3 to 15 fermions held together by springs and Coulomb repulsion in two dimensions

N identical fermions move in the two-dimensional continuum at zero total momentum, with H = Σpᵢ²/2m + Σv(rᵢⱼ) over all pairs and v(r) = r² + 0.5/r. Units are ħ = m = 1. All have the same spin. Bound the bottom E of the spectrum for N = 3, 5, 10 and 15.

Bounds are rounded outwards (lower ones down, upper ones up), with each boson energy in the summary rounded up. Gaps come from the printed numbers.

Pairs. At zero total momentum H is the sum over pairs of ap² + v with a = 2/N (Hall–Post), so an even pair is above that operator's lowest even level, and an odd pair above its lowest odd one. Here every pair is odd.
Stars. H is also half the sum, over each choice of a central particle, of the others moving independently around it in ap² + v with a = 1/(N − 1) (Lévy-Leblond). They must fill its levels by Pauli's rule. Let Fₙ be the sum of the lowest n states; labels such as 1p count the levels within a partial wave. A spin state with n particles then contributes [(N − n)Fₙ + nFₙ₋₁]/2.
Upper bounds come from determinants of oscillator orbitals, the lowest being exp(−r²/2s), filled in the order x, y, xx, xy, …. With Q quanta, their internal kinetic energy is (Q + (N − 1))/2s, and their potential energy is a sum of Talmi integrals Iₖ, the means of v in the densities r²ᵏ exp(−r²/2s). As v is convex in r², any tangent α + λr² lies below it, and that solvable problem bounds E from the same side (envelope theory).

N = 3. At a = 2/3 the even and odd levels are at least 2.502 and 3.744. So E ≥ 3 × 3.744 ≥ 11.23. At a = 1/2 the lowest states are at or above 2.325 (1s) and 3.339 (1p ×2), so E ≥ 1.5 F₂ = 1.5 × 5.664 ≥ 8.49. The determinant has Q = 2 and ⟨H⟩ = 2/s + 3I₁. At s = 0.439, I₀, I₁, … ≈ 1.824, 2.229, so ⟨H⟩ ≈ 4.56 + 6.69 and E ≤ 11.25. The tangent at r = 1.32 has α ≈ 0.5682 and λ ≈ 0.8913, so E ≥ 3α + 4√(6λ) ≥ 10.95.

N = 5. At a = 2/5 the even and odd levels are at least 2.206 and 3.067. So E ≥ 10 × 3.067 ≥ 30.67. At a = 1/4 the lowest states are at or above 1.999 (1s), 2.596 (1p ×2) and 3.459 (1d ×2), so E ≥ 2.5 F₄ = 2.5 × 10.650 ≥ 26.62. The determinant has Q = 6 and ⟨H⟩ = 5/s + (79/8)I₁ − (19/4)I₂ + (39/8)I₃. At s = 0.342, I₀, I₁, … ≈ 1.7556, 1.9038, 2.4538, 3.0709, so ⟨H⟩ ≈ 14.620 + 22.115 and E ≤ 36.74. The tangent at r = 1.3 has α ≈ 0.5769 and λ ≈ 0.8862, so E ≥ 10α + 10√(10λ) ≥ 35.53.

N = 10. At a = 1/5 the even and odd levels are at least 1.918 and 2.414. So E ≥ 45 × 2.414 ≥ 108.6. At a = 1/9 the lowest states are at or above 1.742 (1s), 2.037 (1p ×2), 2.552 (1d ×2), 2.953 (2s), 3.134 (1f ×2) and 3.303 (2p ×2), so E ≥ 5 F₉ = 5 × 23.444 ≥ 117.2. The determinant has Q = 20 and ⟨H⟩ = 14.5/s + 45I₁ − 55I₂ + 85I₃ − 60I₄ + 30I₅. At s = 0.246, I₀, I₁, … ≈ 1.75546, 1.61573, 1.94980, 2.36283, 2.80548, 3.26293, so ⟨H⟩ ≈ 58.94 + 95.87 and E ≤ 154.9. The tangent at r = 1.24 has α ≈ 0.6048 and λ ≈ 0.8689, so E ≥ 45α + 29√(20λ) ≥ 148.1.

N = 15. At a = 2/15 the even and odd levels are at least 1.792 and 2.139. So E ≥ 105 × 2.139 ≥ 224.5. At a = 1/14 the lowest states are at or above 1.638 (1s), 1.832 (1p ×2), 2.211 (1d ×2), 2.603 (2s), 2.655 (1f ×2), 2.834 (2p ×2), 3.130 (1g ×2) and 3.238 (2d ×2), so E ≥ 7.5 F₁₄ = 7.5 × 36.041 ≥ 270.3. The determinant has Q = 40 and ⟨H⟩ = 27/s + ⟨V⟩. At s = 0.202, ⟨H⟩ ≈ 133.7 + 223.0 and E ≤ 356.7. The tangent at r = 1.23 has α ≈ 0.6098 and λ ≈ 0.8657, so E ≥ 105α + 54√(30λ) ≥ 339.2.

Summary. The first bound puts every pair in the even level. The gap is between the best lower bound and the upper one, relative to the trial state's kinetic energy.
N | no Pauli rule | parity | stars | envelope | upper bound | gap
3 | 7.50 | 11.23 | 8.49 | 10.95 | 11.25 | 0.44% (parity)
5 | 22.06 | 30.67 | 26.62 | 35.53 | 36.74 | 8.3% (envelope)
10 | 86.3 | 108.6 | 117.2 | 148.1 | 154.9 | 12% (envelope)
15 | 188.1 | 224.5 | 270.3 | 339.2 | 356.7 | 13% (envelope)
Subtracting the energy of a Gaussian state of as many bosons proves that antisymmetry costs at least 11.23 − 7.65 = 3.58 for N = 3, 35.53 − 22.79 = 12.74 for N = 5, 148.1 − 91.8 = 56.3 for N = 10 and 339.2 − 204.8 = 134.4 for N = 15.